Stability against breakup of charges (+2, −2, +2, −1) of masses (10, 5, 2, 1)

Four point charges move in continuous three-dimensional space, with H = Σ pᵢ²/2mᵢ + Σᵢ<ⱼ qᵢqⱼ/rᵢⱼ and ħ = 1. Particles 1 to 4 have charges +2, −2, +2, −1 and masses 10, 5, 2, 1. E is the bottom of the spectrum, at zero total momentum. Labels such as 12 name groups of particles. Is there a bound state, and by how much?

All bounds are rounded outwards (lower ones down, upper ones up). Percentages come from the printed numbers and, except the first trial function's, are rounded down.

By the HVZ theorem the continuum starts at the lowest breakup into two fragments. A trial energy proves binding only against lower bounds on those. A fragment with no attraction counts as 0, and a pair with attraction −g/r and ν = 1/mᵢ + 1/mⱼ has −g²/(2ν). Triples are bounded below by a verified local energy (Barta) or by their pairs. Upper bounds come from Gaussians or from their own breakups. Rounded outwards:
12: g = 4, ν = 0.3, energy [−26.66667, −26.66666]
14: g = 2, ν = 1.1, energy [−1.81819, −1.81818]
23: g = 4, ν = 0.7, energy [−11.42858, −11.42857]
34: g = 2, ν = 1.5, energy [−1.33334, −1.33333]
123: [−26.70720, −26.66666], not shown to be below its pair 12
124: [−26.71040, −26.66666], not shown to be below its pair 12
134: [−1.82160, −1.81818], not shown to be below its pair 14
234: [−11.45040, −11.42857], not shown to be below its pair 23

The breakups are:
fragments | their charges | energy
12 + 34 | 0, +1 | [−28.00001, −27.99999]
124 + 3 | −1, +2 | [−26.71040, −26.66666]
123 + 4 | +2, −1 | [−26.70720, −26.66666]
14 + 23 | +1, 0 | [−13.24677, −13.24675]
234 + 1 | −1, +2 | [−11.45040, −11.42857]
134 + 2 | +3, −2 | [−1.82160, −1.81818]
13 + 24 | +4, −3 | 0
The lowest is 12 + 34.

A first trial function is exp(−Σ aᵢⱼrᵢⱼ²), with a₁₂ = 50, a₁₄ = 0.017, a₂₃ = 0.062, a₃₄ = 0.49 and the rest zero. Its kinetic energy is (3/2)Σaν ≈ (3/2)(50 × 0.3 + 0.017 × 1.1 + 0.062 × 0.7 + 0.49 × 1.5) ≈ 23.70. Each ⟨1/r⟩ is √(8/(πΩ)), where Ω is the pair's resistance in a network of conductances aᵢⱼ: Ω₁₂ = 0.01999, Ω₁₃ = 12.76, Ω₁₄ = 13.89, Ω₂₃ = 12.75, Ω₂₄ = 13.88, Ω₃₄ = 1.987. The potential energy is −4 × 11.29 + 4 × 0.4467 − 2 × 0.4282 − 4 × 0.4469 + 2 × 0.4283 − 2 × 1.132 ≈ −47.42. The total, about −23.72, is 15% short of −28.00001.

Sums of such Gaussians, with every aᵢⱼ locally optimized as a random search adds terms, under a growing cap on their widths, give in ball arithmetic the upper bounds U. Margins are relative, and rounded down.
Gaussians | U | margin below −28.00001 | seconds
1 | −23.761 | −15.2% | 0.07
3 | −27.633 | −1.32% | 0.3
8 | −27.948 | −0.186% | 0.6
20 | −27.99765 | −0.00843% | 1.3
60 | −27.99955 | −0.00165% | 2.7
200 | −27.99985 | −5.72×10⁻⁴% | 13

The best U stays 1.4×10⁻⁴ above the fragments' upper bound, with ⟨r₂₄⟩ = 57 in the last trial state. So no binding is found, though these bounds don't exclude it. A separate splitting of H into triples gives E ≥ −28.230, so the binding energy is at most 0.231.